Bounds on ground-state correlations in the Hubbard model on the square-octagon lattice at n = 5/8

Spin-½ electrons move on an infinite two-dimensional lattice with sites A, B, C and D in each cell. Each cell's bonds, with the far end's cell offset in brackets, are of two types:
  α (in squares): A–B, A–D, B–C, C–D
  β (between squares): A–C(1,0), B–D(0,1)
Each site has three bonds.

  H = −Σ_bonds t T_ij + Σ_sites U d_i,

with T_ij = Σ_σ (c†_iσ c_jσ + h.c.), n_i = n_i↑ + n_i↓ and d_i = n_i↑ n_i↓. Here t = 1 and U = 16. There are n = 5/8 electrons per site, or 5/2 per cell, and e is the ground-state energy per site. What can be proved about ⟨d(A00)⟩ and ⟨T(A00,C10)⟩ and about other local means, in any ground state averaged over the translations and point symmetries of H? Sites are named by position, so B10 is site B of cell (1,0).

Bounds and proved ranges are rounded outwards (lower ends down, upper ends up), and a tiny safety margin can shift even round values. Percentages and ratios come from the printed numbers.

Averaging also over spin rotations changes none of the means bounded here. The state's expectation values (moments) have the given density, and obey four more kinds of constraint. Minimizing and maximizing a mean over all symmetric moments that do so is a semidefinite program, whose dual certifies the range.

Positivity: ⟨O†O⟩ ≥ 0 for every O on one bond, and for all linear combinations of the following. Operators are taken from windows: those of radius 0 to 2, counted in bonds, around the sites A00 B00 hold 2, 6 and 12 sites. The largest supplies c_i; b_i. That of radius 1 supplies S_i; {n_i, n_i²}; c_i c_i; c†_i c_j; c_i c_j; ñ_i c_j; S_i c_j; c†_i c_j c_j; S_i S_j; c†_i c_j c_k. Here a pair i, j is a bond; a triple i, j, k is any three connected sites; ñ_i = n_i − 1; b_iσ = (2n_i,−σ − 1)c_iσ; S is the spin. Adjoints and all spin components are included. Positivity is also imposed for all O on the sites A00 B00 C00 and A00 B00 D01. These involve 849 moments and give e ≥ −0.945.

Energy: a ground state lies below every trial state. Uncorrelated sites, filled at random so as to minimize just the on-site terms, have energy 0. A Hartree–Fock state (local spins up to 0.31, a net spin of 0.31 per site) gives e ≤ −0.689. Separate strips holding 11/12 of the bonds, in matrix-product states of bond dimension 120, give e ≤ −0.773. So the moments' energy is held below −0.773.

Stationarity: ⟨[H, O]⟩ = 0 for every number-conserving O. A search among O of low degree gave 24 independent equations with no new moments, raising the bound to −0.941. Examples follow. We write P_ij = c†_i↑ c†_i↓ c_j↓ c_j↑ + h.c., X_ij = Σ_σ (c†_iσ c_jσ + h.c.) n_i,−σ, Y_ij = Σ_σ (c†_iσ c_jσ + h.c.)(n_i,−σ − n_j,−σ)², S_ij = ½ c†_i σ c_j + h.c. (σ being the Pauli matrices) and R_kij = c†_k↑ c†_k↓ (c_i↓ c_j↑ + c_j↓ c_i↑) + h.c.
O = Σ_σ n_i,−σ c†_iσ c_jσ − h.c., with i = B00, j = A00, gives after merging equivalent terms
  4⟨d(A00)⟩ − ⟨n(A00) n(B00)⟩ + 4⟨S(A00)·S(B00)⟩ + 2⟨P(A00,B00)⟩ + 8⟨Y(A00,B00)⟩ + ⟨X(A00,C00)⟩ + ⟨X(A00,D01)⟩ − 0.5⟨n(B00) T(A00,C00)⟩ + 2⟨S(B00)·S(A00,C00)⟩ + ⟨R(B00,A00,C00)⟩ − 0.5⟨n(B00) T(A00,D01)⟩ + 2⟨S(B00)·S(A00,D01)⟩ + ⟨R(B00,A00,D01)⟩ = 0.
Without stationarity, the moments found at the lowest and highest ⟨d(A00)⟩ make it −0.92 and 1.62.
O = Σ_σ n_i,−σ c†_iσ c_jσ − h.c., with i = C10, j = A00, gives after merging equivalent terms
  4⟨d(A00)⟩ + 2⟨X(A00,B10)⟩ − ⟨n(A00) n(C10)⟩ + 4⟨S(A00)·S(C10)⟩ + 2⟨P(A00,C10)⟩ + 8⟨Y(A00,C10)⟩ − ⟨n(C10) T(A00,B10)⟩ + 4⟨S(C10)·S(A00,B10)⟩ + 2⟨R(C10,A00,B10)⟩ = 0.
Without stationarity, the moments found at the lowest and highest ⟨d(A00)⟩ make it −0.86 and 1.50.

Stability: the state is a ground state of H − μN for some chemical potential μ, so ⟨O†[H − μN, O]⟩ ≥ 0. This is imposed for linear combinations of one-site operators from the window of radius 1. Since μ is unknown, they have to conserve N. For Hermitian O it is the sum rule ⟨[O, [H, O]]⟩ ≥ 0:
  O = d(A00) gives 2⟨X(A00,B00)⟩ + ⟨X(A00,C10)⟩ ≥ 0;
  O = n(A00) gives 2⟨T(A00,B00)⟩ + ⟨T(A00,C10)⟩ ≥ 0.

The table has the proved ranges as constraints are added, and then as some are weakened again.
constraints | ⟨d(A00)⟩ | ⟨T(A00,C10)⟩ | seconds
single bonds and energy | 0.0000 to 0.0689 | −0.191 to 1.251 | 0.1
positivity and energy | 0.0000 to 0.0274 | 0.243 to 1.038 | 12
+ stationarity | 0.0002 to 0.0187 | 0.244 to 0.923 | 11
+ stability | 0.0002 to 0.0187 | 0.244 to 0.923 | 12
all four, with the mean-field ceiling −0.689 | 0.0000 to 0.0245 | 0.075 to 0.946 | 9
no energy ceiling | 0.0000 to 0.3126 | −0.001 to 1.007 | 7
no energy ceiling and no stability | 0.0000 to 0.3126 | −1.007 to 1.007 | 9
For ⟨d(A00)⟩, stationarity narrows the range by 32%. With no ceiling it is 17 times as wide. For ⟨T(A00,C10)⟩, stationarity narrows the range by 15%. With no ceiling it is 1.5 times as wide, and there stability cuts 50% of the range.

With all constraints, the proved ranges are these, beside uncertified values.
mean | bonds apart | proved range | best trial state | mean field
⟨d(A00)⟩ | 0 | 0.0002 to 0.0187 | 0.0049 | 0.0000
⟨T(A00,C10)⟩ | 1 | 0.244 to 0.923 | 0.422 | 0.530
⟨T(A00,B00)⟩ | 1 | 0.400 to 0.752 | 0.641 | 0.425
⟨T(A00,D01)⟩ | 2 | −0.254 to 0.446 | 0.053 | −0.102
⟨T(A00,C00)⟩ | 2 | −0.320 to 0.743 | 0.393 | −0.148
⟨S(A00)·S(B00)⟩ | 1 | −0.217 to 0.088 | −0.107 | 0.086
⟨S(A00)·S(C10)⟩ | 1 | −0.308 to 0.105 | −0.027 | 0.080
⟨S(A00)·S(C00)⟩ | 2 | −0.340 to 0.123 | −0.109 | 0.096
⟨S(A00)·S(D01)⟩ | 2 | −0.285 to 0.117 | −0.008 | 0.097
⟨n(A00) n(B00)⟩ | 1 | 0.258 to 0.441 | 0.331 | 0.346
⟨n(A00) n(C10)⟩ | 1 | 0.232 to 0.479 | 0.351 | 0.320
⟨n(A00) n(C00)⟩ | 2 | 0.261 to 0.522 | 0.375 | 0.385
⟨n(A00) n(D01)⟩ | 2 | 0.256 to 0.515 | 0.385 | 0.388
⟨P(A00,B00)⟩ | 1 | −0.015 to 0.028 | 0.006 | 0.000
⟨P(A00,C10)⟩ | 1 | −0.020 to 0.031 | 0.002 | 0.000

The sign of the spin correlation is left open for ⟨S(A00)·S(B00)⟩, ⟨S(A00)·S(C10)⟩, ⟨S(A00)·S(C00)⟩ and ⟨S(A00)·S(D01)⟩. The ranges exclude the mean-field value of ⟨d(A00)⟩. The energy itself is known to 22% of the 0.773 gained over the uncorrelated sites: −0.941 ≤ e ≤ −0.773.